Bounds on the addition energy of an 11-site piece of the triangular lattice in the Hubbard model

The sites, with one orbital each, lie on a triangular grid:

   1   2       3
 4   5   6   7   8
   9  10      11

The 18 nearest-neighbour bonds are 1–2, 4–5–6–7–8, 9–10, 1–4, 1–5, 2–5, 2–6, 3–7, 3–8, 4–9, 5–9, 5–10, 6–10, 7–11 and 8–11. The Hamiltonian is H = −t Σ hᵢⱼ + Σ εᵢnᵢ + U Σ nᵢ↑nᵢ↓, where hᵢⱼ = Σσ (c†ᵢσ cⱼσ + h.c.) hops along a bond. Here t = 1 and U = 6, so energies are in units of t. The site energy εᵢ is 2 on site 5, and 0 elsewhere.

E(N) is the lowest energy of this finite lattice model with N electrons and any spin. We bound Δ = E(14) + E(12) − 2E(13).

Bounds are rounded outwards (lower ones down, upper ones up). Differences and percentages come from the printed numbers.

The one-electron levels are −3.2595, −2.5944, −1.0387, −1, 0, 0.6052, 1, 1.3044, 1.6186, 2.1876 and 3.1769, so 13 free electrons leave an open shell, with one in the orbital at 1. Site by site, the frontier orbital is (0.50, −0.50, 0, 0, 0, 0, 0, 0, −0.50, 0.50, 0) at 1.

energy | N = 12 | N = 13 | N = 14 | second difference
free electrons | −14.5748 | −13.5748 | −12.5748 | 0.0000
least interaction energy | 6 | 12 | 18 | 0
best determinant found (upper bounds) | 2.199 | 6.941 | 12.397 | 0.714
Lanczos vector (upper bounds) | 0.804 | 5.500 | 11.128 | 0.932

The Lanczos vectors have spins 0, 1/2 and 0. To prove Δ > 0, lower bounds on E(12) and E(14) must add up to more than 2×(5.500) = 11.000. For each N we minimize ⟨H⟩ over moments for which ⟨A†B⟩ is a positive semidefinite matrix and ⟨A†(Σnᵢ − N)⟩ = 0, averaging over the four permutations of the sites that preserve H, and verify the dual solution in interval arithmetic. For N = 13 every multiplet has a member with total Sᶻ = ½, so that is fixed too. Rung 0 draws A and B from 1, cᵢσ, nᵢ, nᵢ↑nᵢ↓, cᵢ↑cᵢ↓ and the spins Sᵢ, and each later rung adds a family, all together with adjoints, spin-rotated images and i ↔ j.

rung | added | most moments | seconds | E(12) ≥ | E(13) ≥ | E(14) ≥ | Δ ≥ | Δ ≤
0 | – | 431 | 0.3 | −7.127 | −0.322 | 6.678 | −11.449 | 12.576
1 | nᵢ↓cᵢ↑ on the 11 sites | 617 | 0.4 | −1.685 | 3.484 | 9.083 | −3.602 | 4.964
2 | Sᶻᵢcⱼ↑ + S⁻ᵢcⱼ↓ on the 18 bonds | 1791 | 3.6 | −0.303 | 4.766 | 10.358 | −0.945 | 2.400
3 | Sᶻᵢcₖ↑ + S⁻ᵢcₖ↓ on the 16 pairs i, k two bonds apart | 3642 | 21 | −0.017 | 4.977 | 10.567 | −0.450 | 1.978
4 | Sᵢ×Sⱼ on the 18 bonds | 3820 | 25 | −0.017 | 4.977 | 10.567 | −0.450 | 1.978

No rung decides the sign of Δ, which the trial states put at 0.932. The last brackets on the three energies are 0.821, 0.523 and 0.561 wide, which makes that on Δ 2.428 wide, or 261% of the trial states' |Δ|.

Rung 2 gives these bounds when it is told less about the sector.

rung 2 with | E(12) ≥ | E(13) ≥ | E(14) ≥ | Δ ≥ | Δ ≤
no condition on Sᶻ | −0.303 | 4.743 | 10.358 | −0.945 | 2.446
only ⟨Σnᵢ⟩ = N | −0.303 | 4.743 | 10.358 | −0.945 | 2.446

These are some of the last rung's uncertified moments, with the symmetry-averaged trial states' in brackets.

moment | N = 12 | N = 13 | N = 14
⟨n₁⟩ | 1.117 (1.181) | 1.206 (1.202) | 1.283 (1.284)
⟨n₂⟩ | 1.122 (1.187) | 1.202 (1.196) | 1.283 (1.336)
⟨n₃⟩ | 1.099 (0.991) | 1.214 (1.259) | 1.364 (1.296)
⟨n₄⟩ | 1.121 (1.153) | 1.205 (1.192) | 1.299 (1.350)
⟨n₅⟩ | 0.834 (0.890) | 0.906 (0.862) | 0.989 (0.954)
⟨n₆⟩ | 1.137 (1.140) | 1.215 (1.186) | 1.292 (1.312)
⟨n₇⟩ | 1.127 (1.088) | 1.212 (1.208) | 1.277 (1.275)
Σ⟨nᵢ↑nᵢ↓⟩ | 1.601 (1.625) | 2.422 (2.521) | 3.296 (3.374)

Around other electron numbers, rung 2 gives:

N | E(N) ≥ | E(N) ≤ | Δ ≥ | trial Δ | Δ ≤
9 | −9.775 | −9.204 | – | – | –
10 | −7.890 | −7.234 | 0.048 | 1.629 | 2.941
11 | −4.645 | −3.635 | −0.923 | 0.840 | 2.860
12 | −0.303 | 0.804 | −1.487 | 0.257 | 2.471
13 | 4.766 | 5.500 | −0.945 | 0.932 | 2.400
14 | 10.358 | 11.128 | −1.010 | 0.486 | 2.026
15 | 16.480 | 17.242 | −1.117 | 0.284 | 1.808
16 | 23.009 | 23.640 | −0.876 | 0.274 | 1.536
17 | 29.924 | 30.312 | – | – | –